Proving the ground-state spin of a seven-site cluster with 13 bonds as a site energy varies

The seven sites have one orbital each, and the 13 bonds are 1–2–3–4–5–6, 1–5, 2–4, 2–6, 2–7, 3–5, 3–6, 3–7 and 5–7. The Hamiltonian is H = −t Σ hᵢⱼ + U Σ nᵢ↑nᵢ↓ + V Σ (nᵢ − 1)(nⱼ − 1), where hᵢⱼ = Σσ (c†ᵢσ cⱼσ + h.c.) hops along a bond. Here t = 1, U = 4 and V = 1 on the bonds, so energies are in units of t.

Let H(λ) be this Hamiltonian with the energy of site 3 lowered by λ. E(S) is the finite model's lowest energy with six electrons and total spin S. Which spin is lowest at each point of 0 ≤ λ ≤ 1.5?

Lower bounds are rounded down, intervals where the spin is proved are rounded inwards, and those that contain a crossing outwards. Percentages come from the printed intervals.

Values on a grid prove nothing in between, but each E is a minimum of functions linear in λ, and so is concave. It therefore lies above the chord through any two lower bounds, between their points, and below the straight line ⟨H(λ)⟩ of any one trial state, whose slope is that state's occupation of the shifted sites, with a minus sign. The lower bounds below come from verified Cholesky factorizations (the numbers of multiplets are 490 for S = 0 and 588 for S = 1; 1.3 s in all), and the lines from the lowest state at each point, rounded upwards.

λ | E(0) ≥ | line above E(0) | E(1) ≥ | line above E(1) | other spins ≥
0 | −6.5155 | −6.5154 − 0.6938λ | −6.5691 | −6.569 − 0.5983λ | −6.4869
0.5 | −6.8828 | −6.4951 − 0.7751λ | −6.8920 | −6.5433 − 0.6972λ | −6.8287
0.62 | −6.9769 | −6.4843 − 0.7944λ | −6.9773 | −6.528 − 0.7244λ | −6.9167
0.7 | −7.0410 | −6.4758 − 0.8072λ | −7.0360 | −6.5156 − 0.7431λ | −6.9766
1 | −7.2903 | −6.4356 − 0.8545λ | −7.2696 | −6.4558 − 0.8136λ | −7.2105
1.5 | −7.7367 | −6.341 − 0.9304λ | −7.7028 | −6.3304 − 0.9148λ | −7.6333

The lines above E(0) from λ = 1 and 1.5 meet at λ ≈ 1.24638, at a height of −7.5006. The nearest rival chord, under E(1), is at −7.4831 there and clears both ends too, so S = 0 on that whole interval. Between λ = 0.5 and 0.62, the chord under E(0) minus the line −6.5433 − 0.6972λ above E(1) goes from 0.0091 to −0.001336, which gives S = 1 from 0.5 up to 0.604. Between λ = 0.7 and 0.62, the chord under E(1) minus the line −6.4758 − 0.8072λ above E(0) goes from 0.00484 to −0.001036, which gives S = 0 from 0.7 down to 0.635. The points were chosen one at a time, each near the middle of a long stretch that was still open. Using every interval's chords and the lines from its two ends, they decide this much:

point added | proved | share of the range left open
0 and 1.5 | S = 1 on (0, 0.24); S = 0 on (1.31, 1.5) | 71%
1 | S = 1 on (0, 0.3); S = 0 on (0.87, 1.5) | 38%
0.5 | S = 1 on (0, 0.57); S = 0 on (0.8, 1.5) | 15%
0.7 | S = 1 on (0, 0.597); S = 0 on (0.645, 1.5) | 3.2%
0.62 | S = 1 on (0, 0.6229); S = 0 on (0.6278, 1.5) | 0.33%

The triplet and the singlet cross somewhere in 0.6229 ≤ λ ≤ 0.6278. At λ = 0.62 their lines' slopes are −0.7244 and −0.7944, so raising λ favours the singlet.